Local energies of the spin-1 Heisenberg J₁–J₂ chain with a field along z and biquadratic exchange

Each site n ∈ ℤ has a spin Sₙ of length 1 (ħ = 1), and

H = Σₙ [−Sₙ·Sₙ₊₁ + 1.5 Sₙ·Sₙ₊₂ − Sᶻₙ − 0.25 (Sₙ·Sₙ₊₁)²].

Bound the ground-state energy per site, e, by Barta's inequality with Jastrow functions.

Bounds are rounded outwards (lower ones down, upper ones up), but values after ≈ are rounded to the nearest. Gaps come from the printed bounds.

No pattern of turns by π about z, repeating every one or two sites, makes all off-diagonal elements negative. So replace each by minus its size, which gives an energy e′ ≤ e. The gaps below include e − e′. The ground state is then nonnegative, so for any ψ > 0, e′ is an average of the local energy Hψ/ψ per site over configurations, and at least its minimum. For spins of length s and z component m, put ψ = φ Π √binomial(2s, s + m). A step from m to m ± 1 then contributes s ∓ m in place of a square root. In patterns, +, 0 and − are m = 1, 0 and −1.

For φ = 1 the local energy is −0.75 on the repeated pattern +, −2.75 on 0, 1.25 on −, −1.75 on +0, −4.5 on ++0−, −5.75 on ++−− and −4.25 on +0−0, and a search of all patterns finds nothing lower than −5.75.

For φ = Πₙ u^((Sᶻₙ)²), lowering Sᶻₙ and raising Sᶻₙ₊₁ multiplies φ by u^(−2Sᶻₙ + 2Sᶻₙ₊₁ + 2); lowering Sᶻₙ and raising Sᶻₙ₊₂, by u^(−2Sᶻₙ + 2Sᶻₙ₊₂ + 2); lowering Sᶻₙ twice and raising Sᶻₙ₊₁ twice, by 1 (with the values before the move).

pattern | local energy | at u = 9/7
+ | −0.75 | −0.7500
0 | −0.5 − 2.25u² | −4.2194
− | 1.25 | 1.2500
+0 | −1 − 0.75u² | −2.2398
++−− | −2 − 3.75u⁻² | −4.2685
+0−0 | −2 − 1.5u⁻² − 0.75u² | −4.1472

Each piece of the local energy depends on at most three consecutive spins, so a configuration is a path through overlapping words, and the lowest is a cycle. The table shows a few, including the lowest from a search of them all, the pattern ++−−, so e ≥ −461/108 ≈ −4.2685.

For φ = Πₙ u^(SᶻₙSᶻₙ₊₁) v^(SᶻₙSᶻₙ₊₂) w^(SᶻₙSᶻₙ₊₃), lowering Sᶻₙ and raising Sᶻₙ₊₁ multiplies φ by u^(−Sᶻₙ₋₁ + Sᶻₙ − Sᶻₙ₊₁ + Sᶻₙ₊₂ − 1) v^(−Sᶻₙ₋₂ + Sᶻₙ₋₁ − Sᶻₙ₊₂ + Sᶻₙ₊₃) w^(−Sᶻₙ₋₃ + Sᶻₙ₋₂ − Sᶻₙ₊₃ + Sᶻₙ₊₄); lowering Sᶻₙ and raising Sᶻₙ₊₂, by u^(−Sᶻₙ₋₁ + Sᶻₙ₊₃) v^(−Sᶻₙ₋₂ + Sᶻₙ − Sᶻₙ₊₂ + Sᶻₙ₊₄ − 1) w^(−Sᶻₙ₋₃ + Sᶻₙ₋₁ − Sᶻₙ₊₃ + Sᶻₙ₊₅); lowering Sᶻₙ twice and raising Sᶻₙ₊₁ twice, by u^(−2Sᶻₙ₋₁ + 2Sᶻₙ₊₂) v^(−2Sᶻₙ₋₂ + 2Sᶻₙ₋₁ − 2Sᶻₙ₊₂ + 2Sᶻₙ₊₃) w^(−2Sᶻₙ₋₃ + 2Sᶻₙ₋₂ − 2Sᶻₙ₊₃ + 2Sᶻₙ₊₄).

pattern | local energy | at u = 24/25, v = 3/4, w = 24/25
+ | −0.75 | −0.7500
0 | −0.5 − 0.75u⁻¹ − 1.5v⁻¹ | −3.2813
− | 1.25 | 1.2500
+0 | −0.75v⁻¹ − uv⁻²w² | −2.5729
++−− | −1.875 − 0.125u⁻⁴v⁸ − 0.75u⁻¹v⁴ − 3v³ | −3.4026
+++0−−0 | −29/28 − (3/7)(u⁻²v⁻¹w³ + u⁻¹w) − (2/7)(u⁻²w² + u⁻²vw) − (6/7)u⁻²w³ | −3.3446
++−+−0+− | −0.15625 − 0.15625w⁻² − 0.03125(v²w⁻⁶ + u²v⁻²w⁻⁴ + u²v²w⁻⁸ + u⁴v⁻²w⁻⁶) − 0.1875(uw⁻¹ + uvw⁻³ + u²v⁻²w⁻² + u²vw⁻⁴ + u³v⁻¹w⁻³) − 0.9375u²v⁻¹w⁻² − 0.5625u²w⁻² | −3.3798
+0000000 | −1.375 − 0.09375(u⁻²v + u⁻¹w⁻¹ + u⁻¹w + u⁻¹vw⁻¹) − 0.28125u⁻¹v⁻¹w − 0.1875(v⁻² + uv⁻¹w⁻¹) − 0.46875v⁻¹ | −3.3064

With words of nine spins, the search finds no cycle below the pattern ++−−, so e ≥ −3.4026.

A matrix-product state of bond dimension 32 gives e ≤ −2.495. Each row below optimizes one factor for every product of z components of its type, but for the conserved total, whose factor affects only ⟨H⟩. The factors printed above were simplified, so a row of the same type can do better. A gap is the distance to −2.495 as a fraction of that bound's depth below the infinite-temperature energy of −1/3.

products | factors | e ≥ | gap | some lowest patterns | time
one site | 1 | −4.25001 | 81% | 0, ++−− | 0.01 s
pairs, distance ≤ 1 | 2 | −4.052 | 72% | 0, ++−−, ++−0+0− | 0.02 s
pairs, distance ≤ 2 | 3 | −3.426 | 43% | 0, +−, ++−− | 0.04 s
pairs, distance ≤ 3 | 4 | −3.348 | 39% | ++−−, +++0−−0, ++−+−0+− | 0.2 s
degree ≤ 4, distance ≤ 2 | 13 | −3.343 | 39% | +−, ++−−, +++−− | 0.1 s
degree ≤ 4, distance ≤ 3 | 26 | −3.311 | 38% | ++++−−−, ++00−00, +00+000− | 2 s

So local energies and that state give −3.311 ≤ e ≤ −2.495. The lower bound comes from the optimized factors of the row “degree ≤ 4, distance ≤ 3”, by a separate certificate that is not printed. For comparison, locally translation-invariant density matrices on five spins give e ≥ −2.668 (0.2 s), a gap of 0.173, which is 4.7 times narrower than the 0.816 of local energies. Altogether, with those density matrices, −2.668 ≤ e ≤ −2.495.